Bound states of a network with eight attractive vertices and four leads

The wires are AB, AC, AD, BE, EF, EH, FG, GI, HJ of length 1; AH, CJ, CK, HK of length 2. Half-infinite leads start at B, G, J and K. A continuous ψ has the energy ∫ψ′² + Σαψ(vertex)², with α = −2 at D, F and G; α = −1 at A, C, E, H and I; α = 0 at B, J and K. Count the levels λ = −κ² below the continuum, and bound them.

Bounds on λ and κ are rounded outwards (lower ones down, upper ones up), and for the supersolution κ coth κℓ is rounded down and κ/sinh κℓ up. Percentages and factors come from the printed bounds, and are rounded up.

For given vertex values, named after the vertices, the least energy is approached with ψ linear on the wires and nearly constant on the leads:

5A²/2 + 2B² + C² − D² + 2E² + 2H² + 3J²/2 + K² − 2AB − 2AC − 2AD − AH − 2BE − CJ − CK − 2EF − 2EH − 2FG − 2GI − 2HJ − HK
= −(D + A)² + 2(B − A/2 − E/2)² + (3/2)(J − C/3 − 2H/3)² + (K − C/2 − H/2)² + (7/12)(C − 12A/7 − H)² + (9/7)(A − 7E/18 − 7H/6)² − (5/4)(H + 19E/15)² + (149/45)(E − 45F/149)² − (45/149)(F + 149G/45)² + (149/45)(G − 45I/149)² − (45/149)I².

With four negative squares, there are exactly four negative levels.

Cutting every wire at its midpoint lowers all levels, and forcing ψ = 0 at a vertex's neighbours raises the lowest. Either way, each attractive vertex is left at the centre of a star, whose κ solves one equation.

vertex | cut star | pinned star
A | κ[3 tanh(κ/2) + tanh(κ)] = 1, κ ≤ 0.656 | unbound: Σ1/ℓ = 7/2 ≥ 1
C | κ[tanh(κ/2) + 2 tanh(κ)] = 1, κ ≤ 0.67 | unbound: Σ1/ℓ = 2 ≥ 1
D | κ[tanh(κ/2)] = 2, κ ≤ 2.4 | κ[coth(κ)] = 2, κ ≥ 1.91
E | κ[3 tanh(κ/2)] = 1, κ ≤ 0.84 | unbound: Σ1/ℓ = 3 ≥ 1
F | κ[2 tanh(κ/2)] = 2, κ ≤ 1.544 | unbound: Σ1/ℓ = 2 ≥ 2
G | κ[1 + 2 tanh(κ/2)] = 2, κ ≤ 1.028 | unbound: Σ1/ℓ = 2 ≥ 2
H | κ[2 tanh(κ/2) + 2 tanh(κ)] = 1, κ ≤ 0.602 | unbound: Σ1/ℓ = 3 ≥ 1
I | κ[tanh(κ/2)] = 1, κ ≤ 1.544 | unbound: Σ1/ℓ = 1 ≥ 1

So −5.76 ≤ λ₁ ≤ −3.64.

For given vertex values, the least energy plus κ²∫ψ² is a quadratic form. Its matrix Q has the diagonal α + κ×(leads) + Σκ coth κℓ and the off-diagonals −κ/sinh κℓ. At κ = 1.97, (κ coth κℓ, κ/sinh κℓ) is (2.048, 0.561) for ℓ = 1; (1.971, 0.077) for ℓ = 2. Rounded down and applied to (5, 1, 1, 59, 1, 1, 1, 1, 1, 1, 1), Q gives

A: 7.115×5 − 0.561×(1 + 1 + 59) − 0.077×1 = 1.277
B: 6.066×1 − 0.561×(5 + 1) = 2.7
C: 4.990×1 − 0.561×5 − 0.077×(1 + 1) = 2.031
D: 0.048×59 − 0.561×5 = 0.027
E: 5.144×1 − 0.561×(1 + 1 + 1) = 3.461
F: 2.096×1 − 0.561×(1 + 1) = 0.974
G: 4.066×1 − 0.561×(1 + 1) = 2.944
H: 7.038×1 − 0.077×(5 + 1) − 0.561×(1 + 1) = 5.454
I: 1.048×1 − 0.561×1 = 0.487
J: 5.989×1 − 0.077×1 − 0.561×1 = 5.351
K: 5.912×1 − 0.077×(1 + 1) = 5.758

Such a positive vector with no negative row (a supersolution) makes Q positive semidefinite, so λ₁ ≥ −3.8809. In general Q has one negative pivot for each level below −κ². Take the pivots from A to K.

At κ = 1.967 they are 7.11, 6.01, 4.94, 0.00044, 5.04, 2.03, 3.90, 6.86, 0.965, 5.93, 5.90, and at 1.966 the negative one is D's −0.00051, so −3.8691 ≤ λ₁ ≤ −3.8651.
At κ = 1.237 they are 4.65, 4.03, 2.84, −0.679, 3.24, 0.740, 1.33, 4.16, 0.00052, 2.81, 3.61, and at 1.236 the negative ones are D's −0.68 and I's −0.0023, so −1.5302 ≤ λ₂ ≤ −1.5276.
At κ = 0.686 they are 3.24, 2.73, 1.42, −1.20, 2.15, −0.095, 10.0, 2.58, 0.013, 0.578, 0.223, and at 0.685 the negative ones are D's −1.2, F's −0.096 and K's −1.5, so −0.4706 ≤ λ₃ ≤ −0.4692.
At κ = 0.148 they are 2.54, 1.77, 0.558, −1.88, 1.46, −0.664, 1.66, 1.18, −0.980, 0.707, 0.0014, and at 0.147 the negative ones are D's −1.9, F's −0.66, I's −0.98 and K's −0.0045, so −0.02191 ≤ λ₄ ≤ −0.02160.

Against those upper bounds, κ² of the deepest cut stars overstates the binding energies by at most 50%, 57%, a factor of 5.1 and a factor of 49, and the supersolution, with κ set just above the numerical ground state's, overstates the first by at most 0.41%.

With R the inverse of the zero-energy form's matrix, changing one α by −1/Rᵥᵥ makes that form singular, and a level passes through zero.

vertex | α | Rᵥᵥ | the count becomes
A | −1 | −14/45 | 3 for α ≥ 31/14 ≈ 2.21
B | 0 | 19/45 | 5 for α < −45/19 ≈ −2.37
C | −1 | −16/5 | 3 for α ≥ −11/16 ≈ −0.688
D | −2 | −59/45 | 3 for α ≥ −73/59 ≈ −1.24
E | −1 | 0 | 4 for every α
F | −2 | −149/45 | 3 for α ≥ −253/149 ≈ −1.70
G | −2 | 0 | 4 for every α
H | −1 | −4/5 | 3 for α ≥ 1/4
I | −1 | −149/45 | 3 for α ≥ −104/149 ≈ −0.698
J | 0 | −10/9 | 3 for α ≥ 9/10 ≈ 0.900
K | 0 | −6/5 | 3 for α ≥ 5/6 ≈ 0.833